Certified correlations of the spin-1 XX chain with single-ion anisotropy

Each site n ∈ ℤ has a spin Sₙ of length 1 (ħ = 1), and

H = Σₙ [SˣₙSˣₙ₊₁ + SʸₙSʸₙ₊₁ + 2 (Sᶻₙ)²].

Bound the mean of O = SᶻₙSᶻₙ₊₁, averaged over n, in every ground state, and then other correlations.

Bounds, including those on probabilities, are rounded outwards (lower ones down, upper ones up). Widths and probabilities come from the printed bounds.

The spectrum of O runs from −1 to 1. A matrix-product state of bond dimension χ = 48 has energy at most U = −0.4461 per site. A ground state of H is a trial state for H + tΣₙO, so if that operator's energy is at least L(t), then t⟨O⟩ ≥ L(t) − U.

For t = 1, that operator is the sum of the translates of

K = 0.3 (Sˣ₁Sˣ₂ + Sʸ₁Sʸ₂) + 0.4 (Sˣ₂Sˣ₃ + Sʸ₂Sʸ₃) + 0.3 (Sˣ₃Sˣ₄ + Sʸ₃Sʸ₄) + 0.1 (Sᶻ₁)² + 0.9 (Sᶻ₂)² + 0.9 (Sᶻ₃)² + 0.1 (Sᶻ₄)² + 0.2 Sᶻ₁Sᶻ₂ + 0.6 Sᶻ₂Sᶻ₃ + 0.2 Sᶻ₃Sᶻ₄.

The lowest sectors of K begin at −0.60401 for total Sᶻ = 0, −0.494 for ±1 and −0.211 for ±2. So ⟨O⟩ ≥ (−0.605 + 0.4461)/1 ≥ −0.159.

For t = −2, take

K = 0.5 (Sˣ₁Sˣ₂ + Sʸ₁Sʸ₂) + 0.5 (Sˣ₂Sˣ₃ + Sʸ₂Sʸ₃) + 0.25 (Sᶻ₁)² + 1.5 (Sᶻ₂)² + 0.25 (Sᶻ₃)² − Sᶻ₁Sᶻ₂ − Sᶻ₂Sᶻ₃.

The sectors of K begin at −0.3883 for total Sᶻ = 0, −0.262 for ±1, −0.093 for ±2 and 0 for ±3. The lowest is a root of 8λ³ − 26λ² − λ + 4. So ⟨O⟩ ≤ (−0.389 + 0.4461)/(−2) ≤ −0.028.

Averaged over translations, any state's density matrix on S₁…S₅ has equal marginals on its first and last four spins. Minimizing the energy over all such matrices, at round values of t picked with hindsight from the optimization below, gives:

t | L(t) | ⟨O⟩
−5 | −3.001 | ≤ 0.511
−2 | −0.349 | ≤ −0.048
−1 | −0.403 | ≤ −0.043
0.5 | −0.517 | ≥ −0.142
1 | −0.570 | ≥ −0.124
2 | −0.720 | ≥ −0.137

With t optimized for each side, and shown rounded, the interval closes as follows. Each row rests on separate certificates, which are not printed. Widths are fractions of the operator's spectral range.

cluster | L(0) | best t (lower, upper) | ⟨O⟩ | width | time
S₁S₂ | −0.733 | 1.908, −2.414 | −0.484 to −0.013 | 24% | 0.06 s
S₁S₂S₃ | −0.549 | 2.06, −2.36 | −0.185 to −0.033 | 7.6% | 0.1 s
S₁…S₄ | −0.495 | 1.28, −2.34 | −0.151 to −0.043 | 5.4% | 0.2 s
S₁…S₅ | −0.473 | 1.1, −1.8 | −0.124 to −0.048 | 3.8% | 0.7 s

Without any U, S₁…S₅ allows −1 to 1; with U = −0.24999 (χ = 1), −0.233 to 0.036; with U = −0.371 (χ = 2), −0.174 to −0.016.

The same method bounds other means. The last two columns, from the density matrix that gives L(0) and from the trial state, are uncertified.

operator | spectral range | proved on S₁…S₅ | width | at L(0) | trial state
SˣₙSˣₙ₊₁ + SʸₙSʸₙ₊₁ | 2.828 | −1.010 to −0.687 | 11% | −0.866 | −0.800
(Sᶻₙ)² | 1 | 0.120 to 0.282 | 16% | 0.197 | 0.177
SᶻₙSᶻₙ₊₁ | 2 | −0.124 to −0.048 | 3.8% | −0.081 | −0.074
SᶻₙSᶻₙ₊₂ | 2 | −0.048 to 0.009 | 2.9% | −0.017 | −0.010
SˣₙSˣₙ₊₂ + SʸₙSʸₙ₊₂ | 2.828 | 0.366 to 0.882 | 18% | 0.654 | 0.484
SᶻₙSᶻₙ₊₃ | 2 | −0.051 to 0.022 | 3.7% | −0.017 | −0.003
SˣₙSˣₙ₊₃ + SʸₙSʸₙ₊₃ | 2.828 | −0.882 to −0.249 | 22% | −0.654 | −0.321

These averages over n have consequences. The spin Sₙ has z component 0 with mean probability 71.8 to 88.0%. The signs of ⟨SᶻₙSᶻₙ₊₂⟩ and ⟨SᶻₙSᶻₙ₊₃⟩ stay open.